He₂³⁺ at a bond length of 2 in a spheroidal cavity: a two-sided bound from Temple's inequality, and the terms that raise the lower bound

An electron moves around two fixed nuclei on the z axis: A, of charge 2, at z = −1, and B, of charge 2, at z = 1. Its distances are a from A and b from B. A hard wall confines it to a + b ≤ 8. E is the ground-state energy. In atomic units, without the constant Coulomb energy between A and B,
  H = −∇²/2 + V, with V = −2/a − 2/b.
The task is to bound E from both sides, without a basis set. Proved bounds are rounded outwards at each step, starting from unrounded values. The window and the final percentages come from the printed energies, and a number after “at most” is rounded up.

The configurations are |a − b| ≤ 2 ≤ a + b ≤ 8. Let c = (a² + b² − 4)/(2ab), the cosine of the angle between the directions to A and B. The lowest state is unique and has no nodes, so it is a function of a and b that is symmetric in a and b. With Δ = ∇²,
  |∇a|² = 1, |∇b|² = 1, ∇a·∇b = c, Δa = 2/a, Δb = 2/b.

Let E₁ be the next level among states of this form, or the start of their continuum if there is none. On these states (H − E)(H − E₁) ≥ 0, as no level lies between. For a trial state with mean ⟨H⟩ < E₁ and variance σ² = ⟨H²⟩ − ⟨H⟩², that gives
  ⟨H⟩ − σ²/(E₁ − ⟨H⟩) ≤ E ≤ ⟨H⟩ (Temple's inequality).
E₁ may be replaced by a proved lower bound that is still above ⟨H⟩, but not by a variational estimate, which is too high. So first bound E₁ from below.

Share the kinetic energy between K = −κ∇²/2 − 2/a − 2/b and L = −η²∇²/2, with κ + η² = 1.
Take K first, without the wall. In every state of this symmetry ⟨1/a⟩ = ⟨1/b⟩, so both nuclei may be put at A. Dropping the condition on parity can then only lower each level. The result is hydrogen-like, with levels −8/(κn²), and among all states with this angular momentum about the axis there is one with n = 1 below those with n = 2. So its two lowest levels are at least K₀ = −8/κ and K₁ = −2/κ.
Now take L. The spheroid lies inside a sphere of radius 4, which has lower levels. The kinetic energy's levels are η²j²/32, where for the two lowest of this symmetry j is the first zero of the Bessel function of order 1/2 (j² > 9.86) or 5/2 (j² > 33.21). So its two lowest levels are at least L₀ = 0.3081η² and L₁ = 1.037η².
By Weyl's inequality, E₁ is at least K₁ + L₀ and at least K₀ + L₁. Scan η from 0 to 0.95 in steps of 0.05. Some of the results, including the best, are:
  η | K₁ + L₀ | K₀ + L₁
  0 | −2.00 | −8.00
  0.3 | −2.18 | −8.70
  0.6 | −3.02 | −12.13
  0.9 | −10.28 | −41.27
The best is η = 0, which proves E₁ ≥ −2.00.

So use E₁ ≥ −2. Now take ψ = wP exp(−S), where w = 8 − a − b vanishes on the wall. For any function g,
  H(g exp(−S)) = (Wg + ∇S·∇g − Δg/2) exp(−S), with W = V + ΔS/2 − |∇S|²/2.
The variance is the mean square of Hψ/ψ − ⟨H⟩, the deviation of the local energy. Each round shows how much of it lies in a few regions, but chooses its term by scanning a fixed list of 15 terms for P and 3 for S. A constant in a denominator is tried at two values, and the better is used. Terms are ranked by the lower bound that they give. The best term, one of the next four, the one with the lowest ⟨H⟩ and a few drawn at random are shortlisted and optimized more thoroughly, and the best of them is kept. A large variational calculation, which is no part of the proof, is done first to set the regions and the constants, to measure gains and to judge when to stop.
The tables below are only computed. Those of the shortlists use unrounded values, and leave out near-ties with the best. For each state that is kept, P is optimized again after S is rounded, and ⟨H⟩ and σ² are enclosed by quadrature with rigorous error bounds.

Start with S = 0.9(a + b) and P = 1.
Then ⟨H⟩ ≈ −2.9061 and σ² ≤ 1.27. Temple's correction is at most 1.27/0.906 ≤ 1.41, which proves −4.32 ≤ E ≤ −2.906.

Round 1. The variance in a few regions, which may overlap, is:
  region | probability | share of σ² | mean deviation there
  min(a, b) < 0.26 | 3% | 68% | −4.2
  min(a, b) > 1.3 | 14% | 1% | 0.17
  c < −0.8 | 10% | 10% | 0.5
With all the parameters optimized again for each shortlisted term:
  term | its coefficient | ⟨H⟩ | σ² | lower bound
  (a − b)⁴ in S | −0.030 | −3.05526 | 0.462 | −3.493
  a² + b² in P | −3.3 | −3.07895 | 0.354 | −3.407
  (a − b)⁴ in P | 0.055 | −3.10502 | 0.316 | −3.391
  (a − b)² in S | −0.23 | −3.17395 | 0.0398 | −3.2079
Keep (a − b)² in S. Rounded, S = 0.95(a + b) − 0.23(a − b)² and P = 1.
Then ⟨H⟩ ≈ −3.17336 and σ² ≤ 0.0407. Temple's correction is at most 0.0407/1.17 ≤ 0.0348, which proves −3.2082 ≤ E ≤ −3.1733.

Round 2. The variance in a few regions, which may overlap, is:
  region | probability | share of σ² | mean deviation there
  min(a, b) < 0.26 | 7% | 18% | −0.23
  min(a, b) > 1.3 | 9% | 7% | 0.04
  c < −0.8 | 8% | 21% | 0.15
With all the parameters optimized again for each shortlisted term:
  term | its coefficient | ⟨H⟩ | σ² | lower bound
  (a − b)² in P | 0.26 | −3.183724 | 0.00137 | −3.18488
  a² + b² in P | 0.34 | −3.171193 | 0.0382 | −3.2038
  (a − b)⁴ in P | −0.0090 | −3.183015 | 0.00537 | −3.18755
  a + b in P | no gain (meaning under about 1% of what is left to gain)
  1/(0.5 + a) + 1/(0.5 + b) in P | −0.029 | −3.175473 | 0.0353 | −3.2055
  (a − b)⁴ in S | 0.012 | −3.183413 | 0.00343 | −3.18631
Keep (a − b)² in P. Rounded, S = 0.945(a + b) − 0.097(a − b)² and P = 1 + 0.255(a − b)².
Then ⟨H⟩ ≈ −3.183719 and σ² ≤ 0.00139. Temple's correction is at most 0.00139/1.18 ≤ 0.00118, which proves −3.18490 ≤ E ≤ −3.18371.
In one more round, the best term closes less than a fifth of the gap from the last table's best bound to the large calculation's E, so stop here.

The window is 0.0012 wide. The large variational calculation gives E ≈ −3.18422 and E₁ ≤ −1.08 (computed). So 57% of the window lies below E, and a better bound on E₁ could cut Temple's correction by at most 44%.